Raising a lower bound one three-body moment at a time: 4 electrons in 4 orbitals of [H₃C···H···CH₂CH=CH₂]⁺ with H1 1.20 Å from C2 and 1.49 Å from C6

The reacting complex [H₃C···H···CH₂CH=CH₂]⁺, with H1 1.20 Å from C2 and 1.49 Å from C6, in a straight line. Bond lengths in Å: C6–H10 1.09. We keep 4 electrons in 4 localized RHF/6-31G orbitals, and freeze the other 28. Filled in the mean field: 1 = σ(C2–H1–C6), 2 = σ(C6–H10). Empty: 3 = p(C6), 4 = σ*(C6–H10).

Let a_p and b_p remove an up and a down electron from orbital p, and E_pq = a_p†a_q + b_p†b_q. Then H = Σ h_pq E_pq + ½ Σ (pq|rs) (E_pq E_rs − δ_qr E_ps) is defined by these rounded integrals, with h_pq = h_qp and (pq|rs) = (qp|rs) = (rs|pq). Any others are set to zero. That can drop small repulsion integrals. With that and the rounding, this H is only a model of the active space. Energies are in millihartree.
h11 = −2015, h22 = −2209, h33 = −1616, h44 = −1288, h12 = −58, h13 = 59, h14 = −22, h23 = 50, h24 = −96, h34 = 74
(11|11) = 591, (11|22) = 285, (11|33) = 394, (11|44) = 273, (22|22) = 701, (22|33) = 478, (22|44) = 642, (33|33) = 574, (33|44) = 456, (44|44) = 643
(12|12) = 6, (13|13) = 78, (14|14) = 5, (23|23) = 38, (24|24) = 159, (34|34) = 27
(11|12) = 10, (11|13) = 87, (11|14) = −7, (11|23) = −27, (11|24) = 45, (11|34) = −16, (22|13) = −80, (22|14) = 19, (22|24) = 9, (33|12) = 11, (33|13) = −73, (33|14) = 4, (33|23) = −10, (33|24) = 116, (33|34) = 2, (44|13) = −75, (44|14) = 18, (44|23) = 2, (44|24) = −27, (44|34) = 2
(12|13) = −4, (12|14) = 3, (12|23) = −14, (12|24) = 10, (12|34) = −10, (13|14) = −6, (13|24) = −28, (13|34) = −3, (14|23) = −9, (14|24) = −5, (14|34) = −9, (23|24) = −8, (23|34) = 28

E₀ is the lowest energy of this finite-basis H for N↑ = 2 up and N↓ = 2 down electrons. Write u_p = a_p†a_p and d_p = b_p†b_p for the occupations. ⟨H⟩ is linear in the moments, the expectation values of normal-ordered products, which make up the reduced density matrices (RDMs). As H is real, we can take the state to be real, so that a product and its adjoint have the same moment. We also average every state over exchanging up and down, so that ⟨d1⟩ = ⟨u1⟩ and so on. Minimizing ⟨H⟩ over all values of the moments that meet a chosen set of necessary conditions is a semidefinite program, and gives a lower bound (the variational 2-RDM method, or bootstrap).

The N-representability conditions that we impose are:
- Sum rules: ⟨(N↑ − 2)X⟩ = ⟨(N↓ − 2)X⟩ = 0, where X is 1, a_p†a_q or b_p†b_q.
- Products of occupations have the moments of some probability distribution over determinants. Any other moment has the box bounds ±0.5.
- The square O†O has ⟨O†O⟩ ≥ 0 for every real combination O of the operators in a chosen basis, so that their moment matrix ⟨A†B⟩ is positive semidefinite. It has a block for each way of changing N↑ and N↓, up to exchanging them: a†a (with b†b and 1), a†b, aa, ba, a†a†, a†b†, a and a†. Complete blocks give the P (pair), Q (hole pair) and G (particle–hole) conditions.

This H is small enough to diagonalize, so we do that first. To make a trial state, we take the main kets of the exact lowest state, and optimize and round their amplitudes. This trial state, which we don't normalize, gives an upper bound. In its kets, pq creates the singlet pair a_p†b_q† + a_q†b_p†, and pp creates a_p†b_p†.
ψ = 100|11 22⟩ − 9|11 44⟩ − 5|22 33⟩ − 3|11 33⟩ − |13 22⟩ + |13 24⟩
Its energy is U ≈ −6048.490, and its correlation energy, counted from its first ket, is 20. The orbitals hold 1.99, 1.98, 0.01 and 0.02 electrons. By the gap we mean U minus the lower bound, and by a gain or loss a rise or fall of the lower bound.

Let T be a product that moves one or two electrons, and let Π project on a pattern of occupations of some spin orbitals that T leaves alone, its spectators. The Cauchy–Schwarz inequality gives |⟨ΠT⟩| ≤ √(⟨ΠT†T⟩⟨ΠTT†⟩), which is the condition from a 2×2 moment matrix. For T = a1†a2, say, T†T = u2(1 − u1) and TT† = u1(1 − u2). So the right side has the probabilities of the determinants that ΠT acts on and leads to, and our distribution gives both. With one spectator for a T that moves two electrons, or two for a T that moves one, the left sides for all the patterns share a single new three-body moment z: the average of T times the spectators' occupations. Each confines z to an interval, and if the intervals don't meet, the minimizer is ruled out.

We start with these operators in the basis:
Complete blocks: a†a†, a†b†
The bound is then −6183.1.

At each step we add one three-body moment with its inequalities. A candidate's conflict is the highest lower end of its intervals minus the lowest upper end, which is never positive in a true state. We work it out for every new moment whose patterns can all occur. Where it is positive, we shortlist the moments with the largest conflicts, the best by a cheap score that uses ψ, and a few at random. We try each candidate by solving again, and keep the best. Those that we show or work through are picked afterwards: the winner, and a random sample of the others. Choices are made before rounding, and ties or very near ties are broken arbitrarily. Gains, losses and computed bounds follow from the rounded gaps, so a very small gain or loss shows as zero. Moments, matrix entries, weights and other diagnostics are each rounded from unrounded values, so they can disagree in the last digits, or show as zero when small. Numbers are computed in floating point unless they are called proved. Proved bounds are rounded outwards, and the windows between them come from the printed numbers, as do percentages. By the minimizer we mean the optimal moments, taken near their analytic centre if they aren't unique.

Step 1. The gap is 134.6. We try 17 candidates, and show 9.
The off-diagonal moments that lower the minimizer's energy most, relative to ψ, are ⟨d3a2†a4⟩ = −0.18 (0.00 in ψ; coefficient 464 in ⟨H⟩, counting every term with this moment), ⟨a3†b3†b4a4⟩ = −0.5 (0.00 in ψ; coefficient 54 in ⟨H⟩), ⟨a3†b4†b3a4⟩ = −0.5 (0.00 in ψ; coefficient 54 in ⟨H⟩) and ⟨d4a2†a4⟩ = 0.21 (0.00 in ψ; coefficient −108 in ⟨H⟩).
The minimizer's likeliest determinants, leaving out mirror images, have these probabilities (and in ψ): u1u2d1d2 0.90 (0.99), u1u2d1d3 0.034 (0.0000), u1u3d1d4 0.0093 (0.0000), u3u4d3d4 0.0035 (0.0000), u1u3d1d3 0.0023 (0.0009), u1u2d2d3 0.0018 (0.0001), u2u3d2d3 0.0012 (0.0025).
(a) Take T = a2†a4 and z = ⟨d3d4T⟩. The minimizer has ⟨T⟩ = 0.01 (0.000 in ψ; coefficient −384 in ⟨H⟩), ⟨d3T⟩ = −0.18 (0.00 in ψ; coefficient 464 in ⟨H⟩) and ⟨d4T⟩ = 0.21 (0.00 in ψ; coefficient −108 in ⟨H⟩).
For d3 = 1 and d4 = 1, |z| ≤ √(0.0035 × 0) = 0.00.
For d3 = 1 and d4 = 0, |⟨d3T⟩ − z| ≤ √(0.0093 × 0.037) = 0.02, so −0.20 ≤ z ≤ −0.16.
For d3 = 0 and d4 = 1, |⟨d4T⟩ − z| ≤ √(0 × 0.00024) = 0.00, so 0.21 ≤ z ≤ 0.21.
For d3 = 0 and d4 = 0, |⟨T⟩ − ⟨d3T⟩ − ⟨d4T⟩ + z| ≤ √(0 × 0.90) = 0.00, so 0.02 ≤ z ≤ 0.02.
The conflict is 0.37, and adding z gains 52.6.
(b) Take T = a3†a4 and z = ⟨u2d3T⟩. The minimizer has ⟨T⟩ = −0.02 (0.000 in ψ; coefficient 296 in ⟨H⟩), ⟨u2T⟩ = 0.00 (0.0000 in ψ; coefficient 32 in ⟨H⟩) and ⟨d3T⟩ = 0.34 (0.00 in ψ; coefficient 8 in ⟨H⟩).
For u2 = 1 and d3 = 1, |z| ≤ √(0.00024 × 0.0012) = 0.00.
For u2 = 1 and d3 = 0, |⟨u2T⟩ − z| ≤ √(0 × 0.0020) = 0.00, so 0.00 ≤ z ≤ 0.00.
For u2 = 0 and d3 = 1, |⟨d3T⟩ − z| ≤ √(0.0093 × 0.0023) = 0.00, so 0.34 ≤ z ≤ 0.34.
For u2 = 0 and d3 = 0, |⟨T⟩ − ⟨u2T⟩ − ⟨d3T⟩ + z| ≤ √(0 × 0.043) = 0.00, so 0.36 ≤ z ≤ 0.36.
The conflict is 0.36, and adding z gains 1.9.
Other candidates:
T | spectators | conflict | gain
a2†a3 | d2, d4 | 0.0083 | 0.1
a3†a4 | u1, d4 | 0.36 | 0.6
a3†a4 | d1, d4 | 0.36 | 0.6
a3†a4 | d3, d4 | 0.70 | 3.3
a3†b3†b4a4 | u2 | 0.50 | 28.9
a3†b4†b3a4 | u1 | 0.49 | 14.5
a3†b4†b3a4 | u2 | 0.49 | 14.5
We keep T = a2†a4 with spectators d3 and d4.

Step 2. The gap is 82.0. We try 16 candidates, and show 7.
(a) Take T = a1†b4†b2a2 and z = ⟨u4T⟩. The minimizer has ⟨T⟩ = 0.0064 (0.000 in ψ; coefficient 40 in ⟨H⟩).
For u4 = 1, |z| ≤ √(0.00048 × 0.000088) = 0.0002.
For u4 = 0, |⟨T⟩ − z| ≤ √(0.00249 × 0.0064) = 0.0040, so 0.0024 ≤ z ≤ 0.0104.
The conflict is 0.0022, and adding z gains 0.1.
(b) Take T = a3†b4†b3a4 and z = ⟨u1T⟩. The minimizer has ⟨T⟩ = −0.50 (0.00 in ψ; coefficient 54 in ⟨H⟩).
For u1 = 1, |z| ≤ √(0.0064 × 0.0064) = 0.01.
For u1 = 0, |⟨T⟩ − z| ≤ √(0.00048 × 0.00048) = 0.00, so −0.50 ≤ z ≤ −0.50.
The conflict is 0.49, and adding z gains 23.4.
Other candidates:
T | spectators | conflict | gain
a3†a4 | u2, d3 | 0.42 | 1.0
a3†a4 | d1, d3 | 0.42 | 1.0
a3†a4 | d2, d4 | 0.42 | 1.3
a3†a4 | d3, d4 | 0.83 | 1.2
a3†b4†b3a4 | u2 | 0.49 | 23.4
We keep T = a3†b4†b3a4 with spectator u1.

Step 3. The gap is 58.6. We try 15 candidates, and show 6.
Off the diagonal, the energy is lowered most by ⟨a3†b3†b4a4⟩ = −0.5 (0.00 in ψ; coefficient 54 in ⟨H⟩), ⟨a2†b2†b4a4⟩ = −0.16 (−0.09 in ψ; coefficient 318 in ⟨H⟩), ⟨d1a1†a3⟩ = −0.05 (−0.01 in ψ; coefficient 348 in ⟨H⟩) and ⟨a2†b3†b4a3⟩ = −0.10 (0.00 in ψ; coefficient 112 in ⟨H⟩).
(a) Take T = a3†a4 and z = ⟨d3d4T⟩. The minimizer has ⟨T⟩ = −0.01 (0.000 in ψ; coefficient 296 in ⟨H⟩), ⟨d3T⟩ = 0.49 (0.00 in ψ; coefficient 8 in ⟨H⟩) and ⟨d4T⟩ = −0.50 (0.00 in ψ; coefficient 8 in ⟨H⟩).
For d3 = 1 and d4 = 1, |z| ≤ √(0.000065 × 0.0013) = 0.00.
For d3 = 1 and d4 = 0, |⟨d3T⟩ − z| ≤ √(0.011 × 0.0023) = 0.01, so 0.48 ≤ z ≤ 0.50.
For d3 = 0 and d4 = 1, |⟨d4T⟩ − z| ≤ √(0.000067 × 0.011) = 0.00, so −0.50 ≤ z ≤ −0.50.
For d3 = 0 and d4 = 0, |⟨T⟩ − ⟨d3T⟩ − ⟨d4T⟩ + z| ≤ √(0 × 0.0016) = 0.00, so 0.00 ≤ z ≤ 0.00.
The conflict is 0.98, and adding z gains 1.8.
(b) Take T = a3†b3†b4a4 and z = ⟨u1T⟩. The minimizer has ⟨T⟩ = −0.50 (0.00 in ψ; coefficient 54 in ⟨H⟩).
For u1 = 1, |z| ≤ √(0.000067 × 0) = 0.00.
For u1 = 0, |⟨T⟩ − z| ≤ √(0 × 0.0023) = 0.00, so −0.50 ≤ z ≤ −0.50.
The conflict is 0.50, and adding z gains 18.9.
Other candidates:
T | spectators | conflict | gain
a3†a4 | u1, d4 | 0.50 | 1.8
a3†a4 | u2, d4 | 0.50 | 1.8
a3†a4 | d2, d3 | 0.50 | 2.0
a2†b2†b4a4 | u1 | 0.14 | 7.9
We keep T = a3†b3†b4a4 with spectator u1.

Step 4. The gap is 39.7. We try 15 candidates, and show 10.
The minimizer's likeliest determinants, leaving out mirror images, have these probabilities (and in ψ): u1u2d1d2 0.96 (0.99), u1u3d1d4 0.012 (0.0000), u3u4d3d4 0.0046 (0.0000), u1u3d1d3 0.0031 (0.0009), u1u2d2d3 0.0024 (0.0001), u2u3d2d3 0.0022 (0.0025), u1u3d3d4 0.0010 (0.0000).
(a) Take T = a3†a4 and z = ⟨d1d4T⟩. The minimizer has ⟨T⟩ = −0.01 (0.000 in ψ; coefficient 296 in ⟨H⟩), ⟨d1T⟩ = −0.01 (0.000 in ψ; coefficient −64 in ⟨H⟩) and ⟨d4T⟩ = −0.49 (0.00 in ψ; coefficient 8 in ⟨H⟩).
For d1 = 1 and d4 = 1, |z| ≤ √(0.00014 × 0.012) = 0.00.
For d1 = 1 and d4 = 0, |⟨d1T⟩ − z| ≤ √(0.012 × 0.0055) = 0.01, so −0.02 ≤ z ≤ 0.00.
For d1 = 0 and d4 = 1, |⟨d4T⟩ − z| ≤ √(0.000013 × 0.0014) = 0.00, so −0.49 ≤ z ≤ −0.49.
For d1 = 0 and d4 = 0, |⟨T⟩ − ⟨d1T⟩ − ⟨d4T⟩ + z| ≤ √(0.00046 × 0.0022) = 0.00, so −0.49 ≤ z ≤ −0.49.
The conflict is 0.49, and adding z gains 1.3.
(b) Take T = a3†a4 and z = ⟨d2d3T⟩. The minimizer has ⟨T⟩ = −0.01 (0.000 in ψ; coefficient 296 in ⟨H⟩), ⟨d2T⟩ = 0.00 (0.0000 in ψ; coefficient 0 in ⟨H⟩) and ⟨d3T⟩ = 0.47 (0.00 in ψ; coefficient 8 in ⟨H⟩).
For d2 = 1 and d3 = 1, |z| ≤ √(0.00046 × 0.0022) = 0.00.
For d2 = 1 and d3 = 0, |⟨d2T⟩ − z| ≤ √(0.000013 × 0.0029) = 0.00, so 0.00 ≤ z ≤ 0.00.
For d2 = 0 and d3 = 1, |⟨d3T⟩ − z| ≤ √(0.012 × 0.0041) = 0.01, so 0.46 ≤ z ≤ 0.48.
For d2 = 0 and d3 = 0, |⟨T⟩ − ⟨d2T⟩ − ⟨d3T⟩ + z| ≤ √(0.00014 × 0.012) = 0.00, so 0.48 ≤ z ≤ 0.48.
The conflict is 0.48, and adding z gains 1.8.
Other candidates:
T | spectators | conflict | gain
a3†a4 | u1, d3 | 0.49 | 1.5
a3†a4 | u1, d4 | 0.49 | 1.4
a3†a4 | u2, d3 | 0.49 | 1.5
a3†a4 | d1, d3 | 0.49 | 1.5
a3†a4 | d2, d4 | 0.49 | 1.8
a2†b2†b4a4 | u1 | 0.16 | 10.0
a2†b2†b4a4 | u3 | 0.16 | 10.0
a1†b4†b1a4 | u3 | 0.0051 | 0.6
We keep T = a2†b2†b4a4 with spectator u1.

Step 5. The gap is 29.66. We try 15 candidates, and show 7.
Off the diagonal, the energy is lowered most by ⟨a2†b3†b4a3⟩ = −0.13 (0.00 in ψ; coefficient 112 in ⟨H⟩), ⟨a2†b2†b4a4⟩ = −0.121 (−0.089 in ψ; coefficient 318 in ⟨H⟩), ⟨a2†b4†b3a3⟩ = −0.07 (0.00 in ψ; coefficient 112 in ⟨H⟩) and ⟨d1a1†a3⟩ = −0.027 (−0.010 in ψ; coefficient 348 in ⟨H⟩).
(a) Take T = a3†a4 and z = ⟨u1d4T⟩. The minimizer has ⟨T⟩ = −0.010 (0.000 in ψ; coefficient 296 in ⟨H⟩), ⟨u1T⟩ = −0.008 (0.000 in ψ; coefficient −40 in ⟨H⟩) and ⟨d4T⟩ = −0.118 (0.00 in ψ; coefficient 8 in ⟨H⟩).
For u1 = 1 and d4 = 1, |z| ≤ √(0.014 × 0.00046) = 0.003.
For u1 = 1 and d4 = 0, |⟨u1T⟩ − z| ≤ √(0.00028 × 0.0047) = 0.001, so −0.009 ≤ z ≤ −0.007.
For u1 = 0 and d4 = 1, |⟨d4T⟩ − z| ≤ √(0.0000016 × 0.0021) = 0.000, so −0.118 ≤ z ≤ −0.118.
For u1 = 0 and d4 = 0, |⟨T⟩ − ⟨u1T⟩ − ⟨d4T⟩ + z| ≤ √(0.00056 × 0.0027) = 0.001, so −0.117 ≤ z ≤ −0.115.
The conflict is 0.115, and adding z gains 0.47.
(b) Take T = a2†b3†b4a3 and z = ⟨d1T⟩. The minimizer has ⟨T⟩ = −0.132 (0.00 in ψ; coefficient 112 in ⟨H⟩).
For d1 = 1, |z| ≤ √(0.0000060 × 0.0042) = 0.000.
For d1 = 0, |⟨T⟩ − z| ≤ √(0 × 0.0023) = 0.000, so −0.132 ≤ z ≤ −0.132.
The conflict is 0.132, and adding z gains 9.42.
Other candidates:
T | spectators | conflict | gain
a1†a2 | u4, d2 | 0.0011 | 0.02
a3†a4 | u2, d4 | 0.12 | 0.47
a3†a4 | d1, d3 | 0.11 | 0.04
a3†a4 | d1, d4 | 0.12 | 0.29
a2†b3†b4a3 | d2 | 0.13 | 9.42
We keep T = a2†b3†b4a3 with spectator d1.

Step 6. The gap is 20.24. We try 15 candidates, and show 11.
(a) Take T = a1†a4 and z = ⟨d3d4T⟩. The minimizer has ⟨T⟩ = 0.016 (0.000 in ψ; coefficient −88 in ⟨H⟩), ⟨d3T⟩ = 0.050 (0.00 in ψ; coefficient 16 in ⟨H⟩) and ⟨d4T⟩ = −0.043 (0.00 in ψ; coefficient 72 in ⟨H⟩).
For d3 = 1 and d4 = 1, |z| ≤ √(0 × 0.00036) = 0.000.
For d3 = 1 and d4 = 0, |⟨d3T⟩ − z| ≤ √(0.0031 × 0.0030) = 0.003, so 0.047 ≤ z ≤ 0.053.
For d3 = 0 and d4 = 1, |⟨d4T⟩ − z| ≤ √(0.0020 × 0.000043) = 0.000, so −0.043 ≤ z ≤ −0.043.
For d3 = 0 and d4 = 0, |⟨T⟩ − ⟨d3T⟩ − ⟨d4T⟩ + z| ≤ √(0.000045 × 0.97) = 0.007, so −0.016 ≤ z ≤ −0.002.
The conflict is 0.090, and adding z gains 1.64.
(b) Take T = a1†b4†b3a3 and z = ⟨d2T⟩. The minimizer has ⟨T⟩ = 0.056 (0.00 in ψ; coefficient −12 in ⟨H⟩).
For d2 = 1, |z| ≤ √(0.0062 × 0) = 0.000.
For d2 = 0, |⟨T⟩ − z| ≤ √(0.00031 × 0.0083) = 0.002, so 0.054 ≤ z ≤ 0.058.
The conflict is 0.054, and adding z gains 0.93.
Other candidates:
T | spectators | conflict | gain
a2†a3 | u4, d2 | 0.0034 | 0.11
a2†a3 | d3, d4 | 0.084 | 1.38
a3†a4 | u1, d4 | 0.43 | 0.75
a3†a4 | u2, d3 | 0.43 | 0.76
a3†a4 | u2, d4 | 0.43 | 0.75
a3†a4 | d1, d3 | 0.43 | 0.75
a3†a4 | d1, d4 | 0.42 | 0.77
a3†a4 | d3, d4 | 0.85 | 1.27
a2†b4†b3a3 | d2 | 0.065 | 4.36
We keep T = a2†b4†b3a3 with spectator d2.

Step 7. The gap is 15.88. We try 15 candidates, and show 6.
Off the diagonal, the energy is lowered most by ⟨d1a1†a3⟩ = −0.038 (−0.010 in ψ; coefficient 348 in ⟨H⟩), ⟨a1†b1†b3a3⟩ = −0.09 (−0.05 in ψ; coefficient 156 in ⟨H⟩), ⟨a1†a3⟩ = −0.034 (−0.009 in ψ; coefficient 236 in ⟨H⟩) and ⟨a1†b2†b4a3⟩ = 0.06 (0.01 in ψ; coefficient −112 in ⟨H⟩).
The minimizer's likeliest determinants, leaving out mirror images, have these probabilities (and in ψ): u1u2d1d2 0.98 (0.99), u1u4d1d4 0.0089 (0.0080), u2u3d2d3 0.0045 (0.0025), u3u4d3d4 0.0017 (0.0000), u1u3d3d4 0.0011 (0.0000), u1u2d2d3 0.0011 (0.0001), u1u4d3d4 0.0009 (0.0000).
(a) Take T = a1†a4 and z = ⟨d3d4T⟩. The minimizer has ⟨T⟩ = 0.017 (0.000 in ψ; coefficient −88 in ⟨H⟩), ⟨d3T⟩ = 0.044 (0.00 in ψ; coefficient 16 in ⟨H⟩) and ⟨d4T⟩ = −0.041 (0.00 in ψ; coefficient 72 in ⟨H⟩).
For d3 = 1 and d4 = 1, |z| ≤ √(0.0017 × 0.0011) = 0.001.
For d3 = 1 and d4 = 0, |⟨d3T⟩ − z| ≤ √(0.0021 × 0.0014) = 0.002, so 0.042 ≤ z ≤ 0.046.
For d3 = 0 and d4 = 1, |⟨d4T⟩ − z| ≤ √(0.00093 × 0.00011) = 0.000, so −0.041 ≤ z ≤ −0.041.
For d3 = 0 and d4 = 0, |⟨T⟩ − ⟨d3T⟩ − ⟨d4T⟩ + z| ≤ √(0.000046 × 0.98) = 0.007, so −0.021 ≤ z ≤ −0.007.
The conflict is 0.083, and adding z gains 1.12.
(b) Take T = a3†a4 and z = ⟨d3d4T⟩. The minimizer has ⟨T⟩ = −0.01 (0.000 in ψ; coefficient 296 in ⟨H⟩), ⟨d3T⟩ = 0.21 (0.00 in ψ; coefficient 8 in ⟨H⟩) and ⟨d4T⟩ = −0.21 (0.00 in ψ; coefficient 8 in ⟨H⟩).
For d3 = 1 and d4 = 1, |z| ≤ √(0.00091 × 0.0015) = 0.00.
For d3 = 1 and d4 = 0, |⟨d3T⟩ − z| ≤ √(0.00086 × 0.0050) = 0.00, so 0.21 ≤ z ≤ 0.21.
For d3 = 0 and d4 = 1, |⟨d4T⟩ − z| ≤ √(0.0089 × 0.00086) = 0.00, so −0.21 ≤ z ≤ −0.21.
For d3 = 0 and d4 = 0, |⟨T⟩ − ⟨d3T⟩ − ⟨d4T⟩ + z| ≤ √(0.000056 × 0.0011) = 0.00, so 0.01 ≤ z ≤ 0.01.
The conflict is 0.42, and adding z gains 0.22.
Other candidates:
T | spectators | conflict | gain
a1†a2 | d1, d4 | 0.0017 | 0.05
a2†a4 | u1, d2 | 0.0016 | 0.02
a3†a4 | u1, d3 | 0.21 | 0.17
a1†b2†b1a2 | u4 | 0.0023 | 0.22
We keep T = a1†a4 with spectators d3 and d4.

Step 8. The gap is 14.76. We try 15 candidates, and show 8.
(a) Take T = a3†a4 and z = ⟨u1d3T⟩. The minimizer has ⟨T⟩ = −0.005 (0.000 in ψ; coefficient 296 in ⟨H⟩), ⟨u1T⟩ = −0.003 (0.0000 in ψ; coefficient −40 in ⟨H⟩) and ⟨d3T⟩ = −0.077 (0.00 in ψ; coefficient 8 in ⟨H⟩).
For u1 = 1 and d3 = 1, |z| ≤ √(0.00065 × 0.0014) = 0.001.
For u1 = 1 and d3 = 0, |⟨u1T⟩ − z| ≤ √(0.0092 × 0.000044) = 0.001, so −0.004 ≤ z ≤ −0.002.
For u1 = 0 and d3 = 1, |⟨d3T⟩ − z| ≤ √(0.00035 × 0.0036) = 0.001, so −0.078 ≤ z ≤ −0.076.
For u1 = 0 and d3 = 0, |⟨T⟩ − ⟨u1T⟩ − ⟨d3T⟩ + z| ≤ √(0.000035 × 0.0016) = 0.000, so −0.075 ≤ z ≤ −0.075.
The conflict is 0.075, and adding z gains 0.06.
(b) Take T = a1†b2†b4a2 and z = ⟨d1T⟩. The minimizer has ⟨T⟩ = −0.00237 (0.0000 in ψ; coefficient 40 in ⟨H⟩).
For d1 = 1, |z| ≤ √(0.00034 × 0.000028) = 0.00010.
For d1 = 0, |⟨T⟩ − z| ≤ √(0.00060 × 0.000342) = 0.00045, so −0.00282 ≤ z ≤ −0.00192.
The conflict is 0.00182, and adding z gains 0.33.
Other candidates:
T | spectators | conflict | gain
a2†a3 | u1, d3 | 0.067 | 1.38
a2†a3 | d3, d4 | 0.12 | 1.48
a3†a4 | u1, d4 | 0.079 | 0.03
a3†a4 | d1, d4 | 0.079 | 0.04
a3†a4 | d2, d3 | 0.075 | 0.15
a2†b3†b4a4 | d1 | 0.0070 | 0.01
We keep T = a2†a3 with spectators d3 and d4.

Step 9. The gap is 13.28. We try 14 candidates, and show 6.
Off the diagonal, the energy is lowered most by ⟨a1†b1†b3a3⟩ = −0.09 (−0.05 in ψ; coefficient 156 in ⟨H⟩), ⟨a1†b2†b4a3⟩ = 0.06 (0.01 in ψ; coefficient −112 in ⟨H⟩), ⟨d3a1†a3⟩ = 0.016 (0.000 in ψ; coefficient −292 in ⟨H⟩) and ⟨a1†a2†a4a3⟩ = 0.07 (0.01 in ψ; coefficient −76 in ⟨H⟩).
(a) Take T = a3†a4 and z = ⟨u2d3T⟩. The minimizer has ⟨T⟩ = −0.004 (0.000 in ψ; coefficient 296 in ⟨H⟩), ⟨u2T⟩ = −0.001 (0.0000 in ψ; coefficient 32 in ⟨H⟩) and ⟨d3T⟩ = −0.099 (0.00 in ψ; coefficient 8 in ⟨H⟩).
For u2 = 1 and d3 = 1, |z| ≤ √(0.00040 × 0.0039) = 0.001.
For u2 = 1 and d3 = 0, |⟨u2T⟩ − z| ≤ √(0.000034 × 0.0014) = 0.000, so −0.001 ≤ z ≤ −0.001.
For u2 = 0 and d3 = 1, |⟨d3T⟩ − z| ≤ √(0.0011 × 0.00060) = 0.001, so −0.100 ≤ z ≤ −0.098.
For u2 = 0 and d3 = 0, |⟨T⟩ − ⟨u2T⟩ − ⟨d3T⟩ + z| ≤ √(0.0085 × 0.000088) = 0.001, so −0.097 ≤ z ≤ −0.095.
The conflict is 0.097, and adding z gains 0.05.
(b) Take T = a1†b4†b3a4 and z = ⟨u3T⟩. The minimizer has ⟨T⟩ = 0.068 (0.00 in ψ; coefficient −36 in ⟨H⟩).
For u3 = 1, |z| ≤ √(0.00070 × 0.000032) = 0.000.
For u3 = 0, |⟨T⟩ − z| ≤ √(0.00040 × 0.000036) = 0.000, so 0.068 ≤ z ≤ 0.068.
The conflict is 0.068, and adding z gains 1.13.
Other candidates:
T | spectators | conflict | gain
a3†a4 | d1, d3 | 0.10 | 0.02
a1†b2†b4a4 | u2 | 0.027 | 0.11
a1†b4†b3a4 | d1 | 0.068 | 1.13
a1†b4†b3a4 | d2 | 0.068 | 1.13
We keep T = a1†b4†b3a4 with spectator u3.

Step 10. The gap is 12.15. We try 15 candidates, and show 8.
The minimizer's likeliest determinants, leaving out mirror images, have these probabilities (and in ψ): u1u2d1d2 0.98 (0.99), u1u4d1d4 0.0088 (0.0080), u3u4d3d4 0.0043 (0.0000), u2u3d2d3 0.0017 (0.0025), u1u2d2d3 0.0007 (0.0001), u1u3d1d3 0.0006 (0.0009), u1u4d2d3 0.0005 (0.0001).
(a) Take T = a3†a4 and z = ⟨u2d3T⟩. The minimizer has ⟨T⟩ = 0.00 (0.0000 in ψ; coefficient 296 in ⟨H⟩), ⟨u2T⟩ = 0.00 (0.0000 in ψ; coefficient 32 in ⟨H⟩) and ⟨d3T⟩ = −0.46 (0.00 in ψ; coefficient 8 in ⟨H⟩).
For u2 = 1 and d3 = 1, |z| ≤ √(0.00032 × 0.0018) = 0.00.
For u2 = 1 and d3 = 0, |⟨u2T⟩ − z| ≤ √(0.000009 × 0.0014) = 0.00, so 0.00 ≤ z ≤ 0.00.
For u2 = 0 and d3 = 1, |⟨d3T⟩ − z| ≤ √(0.00074 × 0.00063) = 0.00, so −0.46 ≤ z ≤ −0.46.
For u2 = 0 and d3 = 0, |⟨T⟩ − ⟨u2T⟩ − ⟨d3T⟩ + z| ≤ √(0.0088 × 0.000023) = 0.00, so −0.46 ≤ z ≤ −0.46.
The conflict is 0.46, and adding z gains 0.43.
(b) Take T = a3†a4 and z = ⟨d2d3T⟩. The minimizer has ⟨T⟩ = 0.00 (0.0000 in ψ; coefficient 296 in ⟨H⟩), ⟨d2T⟩ = 0.00 (0.00000 in ψ; coefficient 0 in ⟨H⟩) and ⟨d3T⟩ = −0.46 (0.00 in ψ; coefficient 8 in ⟨H⟩).
For d2 = 1 and d3 = 1, |z| ≤ √(0.00079 × 0.0017) = 0.00.
For d2 = 1 and d3 = 0, |⟨d2T⟩ − z| ≤ √(0.000020 × 0.0010) = 0.00, so 0.00 ≤ z ≤ 0.00.
For d2 = 0 and d3 = 1, |⟨d3T⟩ − z| ≤ √(0.00027 × 0.00074) = 0.00, so −0.46 ≤ z ≤ −0.46.
For d2 = 0 and d3 = 0, |⟨T⟩ − ⟨d2T⟩ − ⟨d3T⟩ + z| ≤ √(0.0088 × 0.00049) = 0.00, so −0.46 ≤ z ≤ −0.46.
The conflict is 0.46, and adding z gains 0.38.
Other candidates:
T | spectators | conflict | gain
a1†a2†a4a3 | d2 | 0.056 | 1.53
a3†a4 | u1, d3 | 0.46 | 0.43
a3†a4 | d1, d3 | 0.46 | 0.37
a3†a4 | d2, d4 | 0.46 | 0.37
a3†a4 | d3, d4 | 0.92 | 0.38
a2†b3†b2a3 | u4 | 0.0090 | 0.55
We keep T = a1†a2†a4a3 with spectator d2.

Step 11. The gap is 10.62. We try 15 candidates, and show 10.
Off the diagonal, the energy is lowered most by ⟨a1†b1†b3a3⟩ = −0.08 (−0.05 in ψ; coefficient 156 in ⟨H⟩), ⟨a1†b2†b4a3⟩ = 0.05 (0.01 in ψ; coefficient −112 in ⟨H⟩), ⟨d3a1†a3⟩ = 0.015 (0.000 in ψ; coefficient −292 in ⟨H⟩) and ⟨a2†b2†b4a4⟩ = −0.098 (−0.089 in ψ; coefficient 318 in ⟨H⟩).
(a) Take T = a3†a4 and z = ⟨d1d3T⟩. The minimizer has ⟨T⟩ = −0.01 (0.000 in ψ; coefficient 296 in ⟨H⟩), ⟨d1T⟩ = 0.00 (0.000 in ψ; coefficient −64 in ⟨H⟩) and ⟨d3T⟩ = −0.36 (0.00 in ψ; coefficient 8 in ⟨H⟩).
For d1 = 1 and d3 = 1, |z| ≤ √(0.000044 × 0.0021) = 0.00.
For d1 = 1 and d3 = 0, |⟨d1T⟩ − z| ≤ √(0.0092 × 0.00088) = 0.00, so 0.00 ≤ z ≤ 0.00.
For d1 = 0 and d3 = 1, |⟨d3T⟩ − z| ≤ √(0.0013 × 0.0036) = 0.00, so −0.36 ≤ z ≤ −0.36.
For d1 = 0 and d3 = 0, |⟨T⟩ − ⟨d1T⟩ − ⟨d3T⟩ + z| ≤ √(0.000010 × 0.00054) = 0.00, so −0.35 ≤ z ≤ −0.35.
The conflict is 0.36, and adding z gains 0.15.
(b) Take T = a1†b4†b3a2 and z = ⟨u4T⟩. The minimizer has ⟨T⟩ = −0.0058 (0.000 in ψ; coefficient −40 in ⟨H⟩).
For u4 = 1, |z| ≤ √(0.00054 × 0.0091) = 0.0022.
For u4 = 0, |⟨T⟩ − z| ≤ √(0.0013 × 0.000044) = 0.0002, so −0.0060 ≤ z ≤ −0.0056.
The conflict is 0.0034, and adding z gains 0.11.
Other candidates:
T | spectators | conflict | gain
a3†a4 | u1, d3 | 0.36 | 0.31
a3†a4 | u2, d4 | 0.35 | 0.41
a3†a4 | d1, d4 | 0.35 | 0.20
a3†a4 | d2, d3 | 0.36 | 0.21
a3†a4 | d2, d4 | 0.36 | 0.16
a3†a4 | d3, d4 | 0.70 | 0.17
a1†b2†b4a3 | d1 | 0.024 | 0.41
a1†b2†b4a3 | d3 | 0.024 | 0.41
We keep T = a1†b2†b4a3 with spectator d1.

Step 12. The gap is 10.21. We try 15 candidates, and show 6.
(a) Take T = a2†a4 and z = ⟨d1d3T⟩. The minimizer has ⟨T⟩ = 0.0065 (0.000 in ψ; coefficient −384 in ⟨H⟩), ⟨d1T⟩ = 0.0066 (0.000 in ψ; coefficient 180 in ⟨H⟩) and ⟨d3T⟩ = −0.0035 (−0.0001 in ψ; coefficient 464 in ⟨H⟩).
For d1 = 1 and d3 = 1, |z| ≤ √(0 × 0.000075) = 0.0000.
For d1 = 1 and d3 = 0, |⟨d1T⟩ − z| ≤ √(0.009764 × 0.979) = 0.0978, so −0.0912 ≤ z ≤ 0.1044.
For d1 = 0 and d3 = 1, |⟨d3T⟩ − z| ≤ √(0.00379 × 0.0045) = 0.0041, so −0.0076 ≤ z ≤ 0.0006.
For d1 = 0 and d3 = 0, |⟨T⟩ − ⟨d1T⟩ − ⟨d3T⟩ + z| ≤ √(0 × 0.00039) = 0.0000, so −0.0034 ≤ z ≤ −0.0034.
The conflict is 0.0034, and adding z gains 0.66.
(b) Take T = a3†a4 and z = ⟨d2d4T⟩. The minimizer has ⟨T⟩ = −0.01 (0.000 in ψ; coefficient 296 in ⟨H⟩), ⟨d2T⟩ = 0.00 (0.0000 in ψ; coefficient 0 in ⟨H⟩) and ⟨d4T⟩ = 0.38 (0.00 in ψ; coefficient 8 in ⟨H⟩).
For d2 = 1 and d4 = 1, |z| ≤ √(0.000052 × 0.00041) = 0.00.
For d2 = 1 and d4 = 0, |⟨d2T⟩ − z| ≤ √(0.0014 × 0.0031) = 0.00, so 0.00 ≤ z ≤ 0.00.
For d2 = 0 and d4 = 1, |⟨d4T⟩ − z| ≤ √(0.010 × 0.0025) = 0.01, so 0.37 ≤ z ≤ 0.39.
For d2 = 0 and d4 = 0, |⟨T⟩ − ⟨d2T⟩ − ⟨d4T⟩ + z| ≤ √(0.000016 × 0.0020) = 0.00, so 0.39 ≤ z ≤ 0.39.
The conflict is 0.39, and adding z gains 0.19.
Other candidates:
T | spectators | conflict | gain
a1†a3 | d3, d4 | 0.026 | 0.18
a3†a4 | u1, d3 | 0.39 | 0.29
a3†a4 | d1, d4 | 0.39 | 0.17
a1†b2†b4a4 | u2 | 0.049 | 0.34
We keep T = a2†a4 with spectators d1 and d3.

Step 13. The gap is 9.55. We try 14 candidates, and show 10.
Off the diagonal, the energy is lowered most by ⟨d1a1†a3⟩ = −0.036 (−0.010 in ψ; coefficient 348 in ⟨H⟩), ⟨a1†a3⟩ = −0.033 (−0.009 in ψ; coefficient 236 in ⟨H⟩), ⟨a1†b1†b3a3⟩ = −0.080 (−0.049 in ψ; coefficient 156 in ⟨H⟩) and ⟨a1†b2†b4a3⟩ = 0.05 (0.01 in ψ; coefficient −112 in ⟨H⟩).
The minimizer's likeliest determinants, leaving out mirror images, have these probabilities (and in ψ): u1u2d1d2 0.98 (0.99), u1u4d1d4 0.0072 (0.0080), u2u3d2d3 0.0031 (0.0025), u1u4d3d4 0.0022 (0.0000), u2u3d3d4 0.0014 (0.0000), u1u3d1d3 0.0011 (0.0009), u2u3d2d4 0.0002 (0.0000).
Take T = a3†a4 and z = ⟨u1d4T⟩. The minimizer has ⟨T⟩ = −0.005 (0.000 in ψ; coefficient 296 in ⟨H⟩), ⟨u1T⟩ = −0.004 (0.000 in ψ; coefficient −40 in ⟨H⟩) and ⟨d4T⟩ = 0.154 (0.00 in ψ; coefficient 8 in ⟨H⟩).
For u1 = 1 and d4 = 1, |z| ≤ √(0.0093 × 0.000057) = 0.001.
For u1 = 1 and d4 = 0, |⟨u1T⟩ − z| ≤ √(0.000091 × 0.0013) = 0.000, so −0.004 ≤ z ≤ −0.004.
For u1 = 0 and d4 = 1, |⟨d4T⟩ − z| ≤ √(0.00013 × 0.0017) = 0.000, so 0.154 ≤ z ≤ 0.154.
For u1 = 0 and d4 = 0, |⟨T⟩ − ⟨u1T⟩ − ⟨d4T⟩ + z| ≤ √(0.00024 × 0.0032) = 0.001, so 0.154 ≤ z ≤ 0.156.
The conflict is 0.158, and adding z gains 0.24.
Other candidates:
T | spectators | conflict | gain
a1†a3 | d1, d4 | 0.028 | 0.11
a3†a4 | u1, d3 | 0.16 | 0.08
a3†a4 | u2, d3 | 0.16 | 0.08
a3†a4 | u2, d4 | 0.16 | 0.24
a3†a4 | d1, d2 | 0.00090 | 0.00
a3†a4 | d1, d4 | 0.16 | 0.07
a3†a4 | d2, d3 | 0.16 | 0.06
a3†a4 | d2, d4 | 0.16 | 0.04
a3†a4 | d3, d4 | 0.31 | 0.04
We keep T = a3†a4 with spectators u1 and d4.

Step 14. The gap is 9.31. We try 17 candidates, and show 8.
(a) Take T = a1†a3 and z = ⟨u4d1T⟩. The minimizer has ⟨T⟩ = −0.037 (−0.009 in ψ; coefficient 236 in ⟨H⟩), ⟨d1T⟩ = −0.040 (−0.010 in ψ; coefficient 348 in ⟨H⟩) and ⟨u4T⟩ = −0.005 (0.000 in ψ; coefficient −264 in ⟨H⟩).
For u4 = 1 and d1 = 1, |z| ≤ √(0.0021 × 0.0077) = 0.004.
For u4 = 1 and d1 = 0, |⟨u4T⟩ − z| ≤ √(0.0014 × 0.0021) = 0.002, so −0.007 ≤ z ≤ −0.003.
For u4 = 0 and d1 = 1, |⟨d1T⟩ − z| ≤ √(0.00010 × 0.98) = 0.010, so −0.050 ≤ z ≤ −0.030.
For u4 = 0 and d1 = 0, |⟨T⟩ − ⟨d1T⟩ − ⟨u4T⟩ + z| ≤ √(0.0048 × 0.000051) = 0.000, so −0.008 ≤ z ≤ −0.008.
The conflict is 0.026, and adding z gains 0.27.
(b) Take T = a1†a3 and z = ⟨d2d3T⟩. The minimizer has ⟨T⟩ = −0.0368 (−0.009 in ψ; coefficient 236 in ⟨H⟩), ⟨d2T⟩ = −0.0358 (−0.009 in ψ; coefficient −320 in ⟨H⟩) and ⟨d3T⟩ = −0.0019 (0.0005 in ψ; coefficient −292 in ⟨H⟩).
For d2 = 1 and d3 = 1, |z| ≤ √(0.0044 × 0.00010) = 0.0007.
For d2 = 1 and d3 = 0, |⟨d2T⟩ − z| ≤ √(0.000517 × 0.980) = 0.0225, so −0.0583 ≤ z ≤ −0.0133.
For d2 = 0 and d3 = 1, |⟨d3T⟩ − z| ≤ √(0.00131 × 0.0028) = 0.0019, so −0.0038 ≤ z ≤ 0.0000.
For d2 = 0 and d3 = 0, |⟨T⟩ − ⟨d2T⟩ − ⟨d3T⟩ + z| ≤ √(0.00212 × 0.0073) = 0.0039, so −0.0048 ≤ z ≤ 0.0030.
The conflict is 0.0126, and adding z gains 0.04.
Other candidates:
T | spectators | conflict | gain
a1†a3 | d1, d4 | 0.035 | 0.16
a1†a4 | d2, d3 | 0.00055 | 0.03
a2†b2†b3a3 | u1 | 0.034 | 0.68
a1†b3†b4a4 | u2 | 0.028 | 0.50
a1†b3†b4a4 | d2 | 0.028 | 0.49
a1†b4†b3a4 | d1 | 0.00078 | 0.03
We keep T = a2†b2†b3a3 with spectator u1.

Step 15. The gap is 8.63. We try 16 candidates, and show 9.
Take T = a1†b3†b4a4 and z = ⟨d1T⟩. The minimizer has ⟨T⟩ = 0.026 (0.000 in ψ; coefficient −36 in ⟨H⟩).
For d1 = 1, |z| ≤ √(0.0011 × 0.0017) = 0.001.
For d1 = 0, |⟨T⟩ − z| ≤ √(0.00017 × 0.00000020) = 0.000, so 0.026 ≤ z ≤ 0.026.
The conflict is 0.025, and adding z gains 0.41.
Other candidates:
T | spectators | conflict | gain
a1†a3 | u2, d1 | 0.013 | 0.17
a1†a3 | u4, d1 | 0.013 | 0.17
a1†a3 | d2, d3 | 0.013 | 0.03
a1†a3 | d3, d4 | 0.032 | 0.12
a1†b3†b4a3 | u2 | 0.014 | 0.10
a1†b4†b3a3 | u2 | 0.034 | 0.24
a1†b4†b3a3 | u4 | 0.034 | 0.24
a1†b4†b3a3 | d1 | 0.037 | 0.28
We keep T = a1†b3†b4a4 with spectator d1.

Step 16. The gap is 8.22. We try 15 candidates, and show 6.
The minimizer's likeliest determinants, leaving out mirror images, have these probabilities (and in ψ): u1u2d1d2 0.98 (0.99), u1u4d1d4 0.0085 (0.0080), u2u3d2d3 0.0032 (0.0025), u1u3d1d3 0.0017 (0.0009), u2u3d3d4 0.0013 (0.0000), u1u4d3d4 0.0011 (0.0000), u1u4d2d3 0.0004 (0.0001).
(a) Take T = a1†a3 and z = ⟨u2d1T⟩. The minimizer has ⟨T⟩ = −0.0381 (−0.009 in ψ; coefficient 236 in ⟨H⟩), ⟨d1T⟩ = −0.0409 (−0.010 in ψ; coefficient 348 in ⟨H⟩) and ⟨u2T⟩ = −0.0345 (−0.009 in ψ; coefficient −264 in ⟨H⟩).
For u2 = 1 and d1 = 1, |z| ≤ √(0.000447 × 0.980) = 0.0209.
For u2 = 1 and d1 = 0, |⟨u2T⟩ − z| ≤ √(0.0047 × 0.000040) = 0.0004, so −0.0349 ≤ z ≤ −0.0341.
For u2 = 0 and d1 = 1, |⟨d1T⟩ − z| ≤ √(0.00115 × 0.0085) = 0.0031, so −0.0440 ≤ z ≤ −0.0378.
For u2 = 0 and d1 = 0, |⟨T⟩ − ⟨d1T⟩ − ⟨u2T⟩ + z| ≤ √(0.00136 × 0.0016) = 0.0015, so −0.0388 ≤ z ≤ −0.0358.
The conflict is 0.0169, and adding z gains 0.24.
(b) Take T = a1†b4†b3a3 and z = ⟨d1T⟩. The minimizer has ⟨T⟩ = 0.037 (0.00 in ψ; coefficient −12 in ⟨H⟩).
For d1 = 1, |z| ≤ √(0.0000025 × 0.0085) = 0.000.
For d1 = 0, |⟨T⟩ − z| ≤ √(0.0045 × 0) = 0.000, so 0.037 ≤ z ≤ 0.037.
The conflict is 0.037, and adding z gains 0.31.
Other candidates:
T | spectators | conflict | gain
a1†a3 | u4, d3 | 0.0093 | 0.04
a1†a3 | d1, d4 | 0.037 | 0.23
a2†a3 | d2, d3 | 0.00066 | 0.02
a2†a3 | d2, d4 | 0.0013 | 0.02
We keep T = a1†b4†b3a3 with spectator d1.

With 16 three-body moments, the bound is −6056.40 and the gap is 7.91. We stop here to keep the program small. This is what each of the earlier moments is now worth:
T | spectators | gain when added | loss if removed now
a2†a4 | d3, d4 | 52.6 | 0.03
a3†b4†b3a4 | u1 | 23.4 | 26.1
a3†b3†b4a4 | u1 | 18.9 | 23.0
a2†b2†b4a4 | u1 | 10.0 | 9.75
a2†b3†b4a3 | d1 | 9.42 | 11.08
a2†b4†b3a3 | d2 | 4.36 | 3.86
a1†a4 | d3, d4 | 1.12 | 0.91
a2†a3 | d3, d4 | 1.48 | 1.94
a1†b4†b3a4 | u3 | 1.13 | 2.09
a1†a2†a4a3 | d2 | 1.53 | 1.31
a1†b2†b4a3 | d1 | 0.41 | 1.23
a2†a4 | d1, d3 | 0.66 | 0.99
a3†a4 | u1, d4 | 0.24 | 0.42
a2†b2†b3a3 | u1 | 0.68 | 0.67
a1†b3†b4a4 | d1 | 0.41 | 0.44
Adding all the 224 other such moments whose patterns can all occur would leave a gap of 4.87.
For comparison, complete P, Q and G conditions with our distribution over determinants but none of these inequalities would leave a gap of 1.643. Adding the T1 and T2 conditions as well, ⟨O†O + OO†⟩ ≥ 0 for every cubic O, would leave 0.997.

The sum-of-squares certificate for the conditions that we chose, rounded to rational numbers and verified in exact arithmetic, proves E₀ ≥ −6056.40.

With the trial state, we have proved −6056.40 ≤ E₀ ≤ −6048.48, a window of 7.92, or 40% of ψ's correlation energy. Our earlier diagonalization gave E₀ ≈ −6049.49, so the lower bound is off by 6.91 and the upper by 1.01.